Density-matrix bounds for NSS as N–S1–S2 bends, (7e, 7o)

The model geometry is Cs, with these bond lengths in Å: N–S1 1.55; S1–S2 1.94. Angle: S2–S1–N 117°. From there the angle N–S1–S2 is set to θ = 90°, 105°, 120°, 135°, 150°, 165° and 180°. At each point H is the Coulomb Hamiltonian of 7 electrons in the 7 natural orbitals of a ²A′ CASSCF/cc-pVDZ solution, with 16 inner orbitals (13 a′, 3 a″) kept full. This finite model is defined by its integrals in double precision, and its lower bounds say nothing about the continuum.

Orbitals at 120° (Cs labels; main atomic weights; outer means beyond the valence shells):
1 (a′): σ(S1–S2); S1 3p 52%, S2 3p 19%
2 (a′): σ(N–S1); N 2p 51%, S1 3p 40%
3 (a″): mixed π; N 2p 54%, S1 3p 26%
4 (a′): on N; N 2p 80%, S2 3p 9%
5 (a″): π*(N–S1, S1–S2); N 2p 44%, S1 3p 38%
6 (a′): σ*(N–S1); S1 3p 37%, N 2p 31%
7 (a′): partly outer

E(θ) is H's lowest doublet eigenvalue, in millihartree (mEh) from −849.381 hartree. The correlation energy will mean its depth below Φ, the high-spin determinant of these orbitals with most weight in that state. How do the lower bounds hold up along this path, and what do they prove about its shape?

Energy bounds are rounded outwards (lower ones down, upper ones up). The gaps and percentages that follow come from the printed numbers.

⟨H⟩ is linear in the one- and two-electron density matrices (the moments), so its minimum under conditions that every state obeys is a lower bound, here certified in interval arithmetic. The minimizing moments are called the optimum. With annihilators a, occupations n = a†a and their total N, ⟨B†B⟩ ≥ 0 for any linear combination B of monomials aa (D), a†a† (Q) or a†a (G). For aaa (T1) or a†aa (T2), the three-electron terms cancel in ⟨B†B + BB†⟩ ≥ 0. With S_z = S = 1/2, the sum rules are ⟨X(N↑ − 4)⟩ = ⟨X(N↓ − 3)⟩ = ⟨XS₊⟩ = 0 for X = 1 or a†a.

Full CI gives the trial state Ψ (²A′), which is numerically exact, so the gaps below are the lower bounds' own slack.
θ | natural occupations | weight of Φ | correlation energy | E ≤
90° | 1.97 1.96 1.88 1.01 0.12 0.04 0.02 | 0.90 | 122 | −90.605
105° | 1.98 1.97 1.88 1.00 0.12 0.03 0.02 | 0.90 | 110 | −107.455
120° | 1.98 1.97 1.89 1.00 0.11 0.03 0.02 | 0.91 | 112 | −112.313
135° | 1.97 1.96 1.89 1.01 0.11 0.04 0.02 | 0.90 | 123 | −106.638
150° | 1.97 1.94 1.90 1.01 0.10 0.05 0.02 | 0.90 | 135 | −92.510
165° | 1.97 1.92 1.90 1.01 0.10 0.07 0.02 | 0.89 | 143 | −71.285
180° | 1.97 1.89 1.89 1.01 0.11 0.11 0.03 | 0.87 | 157 | −48.412

Lower bounds, with each gap as a share of the correlation energy:
θ | DQ | DQG | DQG+T1 | DQG+T1+T2
90° | −726 (521%) | −98.45 (6.4%) | −95.02 (3.6%) | −91.195 (0.48%)
105° | −763 (596%) | −115.76 (7.6%) | −111.50 (3.7%) | −108.031 (0.52%)
120° | −800 (614%) | −121.44 (8.1%) | −116.73 (3.9%) | −112.919 (0.54%)
135° | −835 (592%) | −115.96 (7.6%) | −111.56 (4.0%) | −107.350 (0.58%)
150° | −863 (571%) | −101.66 (6.8%) | −97.89 (4.0%) | −93.370 (0.64%)
165° | −881 (566%) | −80.59 (6.5%) | −77.14 (4.1%) | −72.332 (0.73%)
180° | −938 (567%) | −59.03 (6.8%) | −55.33 (4.4%) | −49.963 (0.99%)
mean seconds | 0.3 | 0.6 | 1.1 | 7.8

Next is the DQG optimum, uncertified. An eigenvalue is the least value of a condition's mean square over B with coefficients of norm 1 (– if above −10⁻⁵).
θ | DQG gap | largest difference from Ψ's occupations | T1 eigenvalue | T2 eigenvalue | gap closed by T1
90° | 7.845 | 0.021 | −0.0062 | −0.0093 | 44%
105° | 8.305 | 0.018 | −0.0054 | −0.0092 | 51%
120° | 9.127 | 0.018 | −0.0060 | −0.010 | 52%
135° | 9.322 | 0.018 | −0.0060 | −0.010 | 47%
150° | 9.15 | 0.019 | −0.0062 | −0.0096 | 41%
165° | 9.305 | 0.019 | −0.0069 | −0.010 | 37%
180° | 10.618 | 0.021 | −0.0064 | −0.010 | 35%

At 120°, Ψ has the leading weights |2221000⟩ 0.905, |2201200⟩ 0.036, |2111110⟩ 0.011 (digits are occupations of that point's natural orbitals, in order). The DQG optimum violates T1, for example on orbitals 1 [σ(S1–S2)], 4 [on N] and 7 [partly outer]. For B = a₇↓a₄↓a₁↓ (braces are anticommutators), {B†, B} = n₁↓n₄↓n₇↓ + (1−n₁↓)(1−n₄↓)(1−n₇↓) = 1 − n₁↓ − n₄↓ − n₇↓ + n₁↓n₄↓ + n₁↓n₇↓ + n₄↓n₇↓ has the mean 0.0014 in Ψ, but −0.0015 in that optimum. Alone, this inequality gives E ≥ −121.41, closing 0.3% of the gap.

That optimum also violates T2, for example on orbitals 1 [σ(S1–S2)], 3 [mixed π], 4 [on N], 5 [π*(N–S1, S1–S2)] and 7 [partly outer]. Take B₁ = a†₅↑a₇↑a₄↓ and B₂ = a†₃↑a₇↑a₁↓.
rounded mean of | Ψ | DQG
{B₁†, B₁} = n₄↓(1−n₅↑)n₇↑ + (1−n₄↓)n₅↑(1−n₇↑) = n₅↑ − n₄↓n₅↑ + n₄↓n₇↑ − n₅↑n₇↑ | 0.0492 | 0.0571
{B₂†, B₂} = n₁↓(1−n₃↑)n₇↑ + (1−n₁↓)n₃↑(1−n₇↑) | 0.0085 | 0.0027
{B₁†, B₂} = [n₇↑ + (1−n₇↑)]a†₃↑a†₄↓a₅↑a₁↓ = a†₃↑a†₄↓a₅↑a₁↓ | 0.0146 | 0.0165
In the last column the cross term's size exceeds the Cauchy–Schwarz limit √(0.0571×0.0027) = 0.0124. For B = B₁ − 3B₂, ⟨B†B + BB†⟩ = 0.0571 + 9×0.0027 − 6×0.0165 = −0.0176, against 0.0381 in Ψ. Alone, this 2×2 block gives E ≥ −121.42, closing 0.2% of the gap.

At 180°, where the DQG gap is largest in mEh, Ψ has the leading weights |2221000⟩ 0.872, |2111110⟩ 0.028, |2021200⟩ 0.027. The DQG optimum violates T1, for example on orbitals 1 [σ(N–S1)] and 4, 7 [σ*(N–S1, S1–S2)]. For B = a₇↓a₄↓a₁↓, {B†, B} = n₁↓n₄↓n₇↓ + (1−n₁↓)(1−n₄↓)(1−n₇↓) = 1 − n₁↓ − n₄↓ − n₇↓ + n₁↓n₄↓ + n₁↓n₇↓ + n₄↓n₇↓ has the mean 0.001 in Ψ, but −0.002 in that optimum. Alone, this inequality gives E ≥ −58.91, closing 1.1% of the gap.

That optimum also violates T2, for example on orbitals 2, 3 [mixed π] and 6 [π*(N–S1, S1–S2)]. For B = a†₂↓a₆↑a₃↑, {B†, B} = (1−n₂↓)n₃↑n₆↑ + n₂↓(1−n₃↑)(1−n₆↑) = n₂↓ − n₂↓n₃↑ − n₂↓n₆↑ + n₃↑n₆↑ has the mean 0.0014 in Ψ, but −0.0018 in that optimum. Alone, this inequality gains next to nothing.

One point's lower bound and another's upper bound enclose E(180°) − E(120°), which the trial energies put at 63.901.
conditions | at least | at most | width over that
DQG | −59.03 − (−112.313) = 53.283 | −48.412 − (−121.44) = 73.028 | 31%
DQG+T1 | −55.33 − (−112.313) = 56.983 | −48.412 − (−116.73) = 68.318 | 18%
DQG+T1+T2 | −49.963 − (−112.313) = 62.35 | −48.412 − (−112.919) = 64.507 | 3.4%
DQG+T1 proves that 120° is the lowest of these points in this orbital space, whereas DQG cannot rule out 105° or 135°.